Testing 13 moments of four fermion modes

The c are fermion operators, and n = c†c. Does any state have these means?
  (a) ⟨n₁⟩ = 0.16, ⟨n₂⟩ = 0.68, ⟨n₄⟩ = 0.2, ⟨n₁n₃⟩ = 0.16, ⟨n₁n₄⟩ = 0, ⟨n₂n₃⟩ = 0.64, ⟨n₂n₄⟩ = 0.04, ⟨n₃n₄⟩ = 0.16, ⟨c†₁c₄⟩ = −0.16, ⟨c†₂c₄⟩ = −0.32, ⟨n₂c†₁c₄⟩ = 0, ⟨n₃c†₁c₄⟩ = −0.06, ⟨n₃c†₂c₄⟩ = −0.32
  (b) ⟨n₁⟩ = 0.75, ⟨n₂⟩ = 0.4, ⟨n₄⟩ = 0.3, ⟨n₁n₃⟩ = 0.45, ⟨n₁n₄⟩ = 0.3, ⟨n₂n₃⟩ = 0.05, ⟨n₂n₄⟩ = 0.05, ⟨n₃n₄⟩ = 0.15, ⟨c†₁c₄⟩ = −0.25, ⟨c†₂c₄⟩ = 0.05, ⟨n₂c†₁c₄⟩ = 0.1, ⟨n₃c†₁c₄⟩ = −0.15, ⟨n₃c†₂c₄⟩ = 0.15
  (c) ⟨n₁⟩ = 0.16, ⟨n₂⟩ = 0.74, ⟨n₄⟩ = 0.3, ⟨n₁n₃⟩ = 0.1, ⟨n₁n₄⟩ = 0, ⟨n₂n₃⟩ = 0.54, ⟨n₂n₄⟩ = 0.04, ⟨n₃n₄⟩ = 0.06, ⟨c†₁c₄⟩ = −0.02, ⟨c†₂c₄⟩ = 0.32, ⟨n₂c†₁c₄⟩ = −0.02, ⟨n₃c†₁c₄⟩ = −0.2, ⟨n₃c†₂c₄⟩ = 0.32
  (d) ⟨n₁⟩ = 0.4, ⟨n₂⟩ = 0.7, ⟨n₄⟩ = 1, ⟨n₁n₃⟩ = 0, ⟨n₁n₄⟩ = 0.4, ⟨n₂n₃⟩ = 0.1, ⟨n₂n₄⟩ = 0.7, ⟨n₃n₄⟩ = 0.1, ⟨c†₁c₄⟩ = 0.1, ⟨c†₂c₄⟩ = 0, ⟨n₂c†₁c₄⟩ = 0, ⟨n₃c†₁c₄⟩ = 0.3, ⟨n₃c†₂c₄⟩ = 0.1

(a) For A = x₁·c†₁c₄c₃ + x₂·n₂c₃ + x₃·c†₄c₃c₂ + x₄·n₄c₃ with real x, every state has ⟨A†A + AA†⟩ = xᵀMx ≥ 0 (the T2 condition). Here Mᵢⱼ is the real part of ⟨Oᵢ†Oⱼ + OⱼOᵢ†⟩, for the operators O in A. The given means are real, so the adjoint of each operator has the same mean:
  M₁₁ = ⟨n₁⟩ − ⟨n₁n₃⟩ − ⟨n₁n₄⟩ + ⟨n₃n₄⟩; M₁₂ = ⟨n₂c†₁c₄⟩; M₁₃ = 0; M₁₄ = ⟨c†₁c₄⟩ − ⟨n₃c†₁c₄⟩
  M₂₂ = ⟨n₂⟩; M₂₃ = −⟨c†₂c₄⟩ + ⟨n₃c†₂c₄⟩; M₂₄ = ⟨n₂n₄⟩
  M₃₃ = ⟨n₄⟩ + ⟨n₂n₃⟩ − ⟨n₂n₄⟩ − ⟨n₃n₄⟩; M₃₄ = −⟨n₃c†₂c₄⟩
  M₄₄ = ⟨n₄⟩
With the given numbers, M = [[0.16, 0, 0, −0.1], [0, 0.68, 0, 0.04], [0, 0, 0.64, 0.32], [−0.1, 0.04, 0.32, 0.2]]. No principal 2 × 2 minor is negative. Completing squares,
  50xᵀMx = 8(2x₃ + x₄)² + (1/8)(8x₁ − 5x₄)² + (2/17)(17x₂ + x₄)² − (169/136)x₄².

The squared forms are independent, so a negative coefficient makes xᵀMx negative for some x, and no state has these means. For example, A = 2n₄c₃ + c†₁c₄c₃ − c†₄c₃c₂ demands ⟨n₁⟩ + 5⟨n₄⟩ + 4⟨c†₁c₄⟩ − ⟨n₁n₃⟩ − ⟨n₁n₄⟩ + ⟨n₂n₃⟩ − ⟨n₂n₄⟩ − 4⟨n₃c†₁c₄⟩ + 4⟨n₃c†₂c₄⟩ ≥ 0, but 0.16 + 5·0.2 + 4·(−0.16) − 0.16 + 0.64 − 0.04 − 4·(−0.06) + 4·(−0.32) = −0.08.

(b) With the given numbers, M = [[0.15, 0.1, 0, −0.1], [0.1, 0.4, 0.1, 0.05], [0, 0.1, 0.15, −0.15], [−0.1, 0.05, −0.15, 0.3]]. Completing squares,
  20xᵀMx = (1/3)(3x₁ + 2x₂ − 2x₄)² + (1/3)(2x₂ + 3x₃ − 3x₄)² + (1/15)(13x₂ + 5x₄)² − (89/15)x₂².

No state has these means: A = −n₂c₃ + n₄c₃ + c†₁c₄c₃ + 2c†₄c₃c₂ demands ⟨n₁⟩ + ⟨n₂⟩ + 5⟨n₄⟩ + 2⟨c†₁c₄⟩ + 4⟨c†₂c₄⟩ − ⟨n₁n₃⟩ − ⟨n₁n₄⟩ + 4⟨n₂n₃⟩ − 6⟨n₂n₄⟩ − 3⟨n₃n₄⟩ − 2⟨n₂c†₁c₄⟩ − 2⟨n₃c†₁c₄⟩ − 8⟨n₃c†₂c₄⟩ ≥ 0, but 0.75 + 0.4 + 5·0.3 + 2·(−0.25) + 4·0.05 − 0.45 − 0.3 + 4·0.05 − 6·0.05 − 3·0.15 − 2·0.1 − 2·(−0.15) − 8·0.15 = −0.05.

(c) With the given numbers, M = [[0.12, −0.02, 0, 0.18], [−0.02, 0.74, 0, 0.04], [0, 0, 0.74, −0.32], [0.18, 0.04, −0.32, 0.3]]. Completing squares,
  50xᵀMx = (1/37)(37x₃ − 16x₄)² + (1/6)(6x₁ − x₂ + 9x₄)² + (1/1326)(221x₂ + 21x₄)² − (47030/8177)x₄².

No state has these means: A = −2n₄c₃ + 2c†₁c₄c₃ − c†₄c₃c₂ demands 4⟨n₁⟩ + 5⟨n₄⟩ − 8⟨c†₁c₄⟩ − 4⟨n₁n₃⟩ − 4⟨n₁n₄⟩ + ⟨n₂n₃⟩ − ⟨n₂n₄⟩ + 3⟨n₃n₄⟩ + 8⟨n₃c†₁c₄⟩ − 4⟨n₃c†₂c₄⟩ ≥ 0, but 4·0.16 + 5·0.3 − 8·(−0.02) − 4·0.1 + 0.54 − 0.04 + 3·0.06 + 8·(−0.2) − 4·0.32 = −0.3.

(d) With the given numbers, M = [[0.1, 0, 0, −0.2], [0, 0.7, 0.1, 0.7], [0, 0.1, 0.3, −0.1], [−0.2, 0.7, −0.1, 1]]. Completing squares,
  10xᵀMx = (x₁ − 2x₄)² + (1/3)(x₂ + 3x₃ − x₄)² + (1/15)(10x₂ + 11x₄)² − (12/5)x₄².

No state has these means: A = −n₂c₃ + n₄c₃ + 2c†₁c₄c₃ + c†₄c₃c₂ demands 4⟨n₁⟩ + ⟨n₂⟩ + 2⟨n₄⟩ + 4⟨c†₁c₄⟩ + 2⟨c†₂c₄⟩ − 4⟨n₁n₃⟩ − 4⟨n₁n₄⟩ + ⟨n₂n₃⟩ − 3⟨n₂n₄⟩ + 3⟨n₃n₄⟩ − 4⟨n₂c†₁c₄⟩ − 4⟨n₃c†₁c₄⟩ − 4⟨n₃c†₂c₄⟩ ≥ 0, but 4·0.4 + 0.7 + 2 + 4·0.1 − 4·0.4 + 0.1 − 3·0.7 + 3·0.1 − 4·0.3 − 4·0.1 = −0.2.